7 to 14 fermions held together by a linear potential in one dimension

N identical fermions move in the one-dimensional continuum at zero total momentum, with H = Σpᵢ²/2m + Σv(rᵢⱼ) over all pairs and v(r) = r. Units are ħ = m = 1. They have two spin states. Bound the bottom E of the spectrum when these hold 4 + 3, 4 + 4 or 7 + 7 particles.

Bounds are rounded outwards (lower ones down, upper ones up), with each boson energy in the summary rounded up. Gaps come from the printed numbers.

Pairs. At zero total momentum H is the sum over pairs of ap² + v with a = 2/N (Hall–Post), so an even pair is above that operator's lowest even level, and an odd pair above its lowest odd one. Even pairs outnumber odd ones by at most Σ(column − row) over the Young diagram whose columns are the spin populations.
Stars. H is also half the sum, over each choice of a central particle, of the others moving independently around it in ap² + v with a = 1/(N − 1) (Lévy-Leblond). They must fill its levels by Pauli's rule. Let Fₙ be the sum of the lowest n, and F′ₙ the same for particles that must vanish at the centre, which see each odd level twice. A spin state with n particles then contributes [(N − n)Fₙ + nF′ₙ₋₁]/2.
Upper bounds come from determinants of oscillator orbitals, the lowest being exp(−r²/2s). With Q quanta, their internal kinetic energy is (Q + (1/2)(N − 1))/2s, and their potential energy is a sum of Talmi integrals Iₖ, the means of v in the densities r²ᵏ exp(−r²/2s). As v is concave in r², any tangent α + λr² lies above it, and that solvable problem bounds E from the same side (envelope theory).

N = 4 + 3. At a = 2/7 the even and odd levels are at least 0.671 and 1.539. The diagram gives −6, so on average at least 13.5 of the 21 pairs are odd, and E ≥ 7.5 × 0.671 + 13.5 × 1.539 ≥ 25.80. At a = 1/6 the lowest states are at or above 0.560, 1.286, 1.787, 2.249 and 2.652, so E ≥ 1.5 F₄ + 2 F′₃ + 2 F₃ + 1.5 F′₂ = 1.5 × 5.882 + 2 × 4.821 + 2 × 3.633 + 1.5 × 2.572 ≥ 29.58. The determinant has Q = 9 and ⟨H⟩ = 6/s + (777/128)I₀ + (1685/128)I₁ − (747/64)I₂ + (1245/64)I₃ − (1715/128)I₄ + (945/128)I₅. At s = 0.485, I₀, I₁, … ≈ 0.555662, 1.11132, 1.48177, 1.77812, 2.03214, 2.25793, so ⟨H⟩ ≈ 12.371 + 24.740 and E ≤ 37.12. The tangent at r = 1.32 has α ≈ 0.6600 and λ ≈ 0.3788, so E ≤ 21α + 12√(14λ) ≤ 41.50.

N = 4 + 4. At a = 1/4 the even and odd levels are at least 0.641 and 1.472. The diagram gives −8, so at least 18 of the 28 pairs are odd, and E ≥ 10 × 0.641 + 18 × 1.472 ≥ 32.90. At a = 1/7 the lowest states are at or above 0.532, 1.222, 1.698, 2.137 and 2.519, so E ≥ 4 F₄ + 4 F′₃ = 4 × 5.589 + 4 × 4.581 ≥ 40.68. The determinant has Q = 12 and ⟨H⟩ ≈ 7.75/s + 49.74 √s. At s = 0.46, ⟨H⟩ ≈ 16.85 + 33.74 and E ≤ 50.59. The tangent at r = 1.35 has α ≈ 0.6750 and λ ≈ 0.3704, so E ≤ 28α + 15.5√(16λ) ≤ 56.64.

N = 7 + 7. At a = 1/7 the even and odd levels are at least 0.532 and 1.222. The diagram gives −35, so at least 63 of the 91 pairs are odd, and E ≥ 28 × 0.532 + 63 × 1.222 ≥ 91.8. At a = 1/13 the lowest states are at or above 0.433, 0.994, 1.381, 1.738, 2.049, 2.347, 2.621 and 2.886, so E ≥ 7 F₇ + 7 F′₆ = 7 × 11.563 + 7 × 10.158 ≥ 152.0. The determinant has Q = 42 and ⟨H⟩ ≈ 24.25/s + 207.7 √s. At s = 0.379, ⟨H⟩ ≈ 64.0 + 127.9 and E ≤ 191.9. The tangent at r = 1.58 has α ≈ 0.7900 and λ ≈ 0.3165, so E ≤ 91α + 48.5√(28λ) ≤ 216.3.

Summary. The first bound puts every pair in the even level. The gap is between the best lower bound and the upper one, relative to the trial state's kinetic energy.
N | no Pauli rule | parity | stars | upper bound | gap
4 + 3 | 14.09 | 25.80 | 29.58 | 37.12 | 61% (stars)
4 + 4 | 17.94 | 32.90 | 40.68 | 50.59 | 59% (stars)
7 + 7 | 48.4 | 91.8 | 152.0 | 191.9 | 62% (stars)
Subtracting the energy of a Gaussian state of as many bosons proves that antisymmetry costs at least 29.58 − 14.17 = 15.41 for N = 7, 40.68 − 18.07 = 22.61 for N = 8 and 152.0 − 48.8 = 103.2 for N = 14.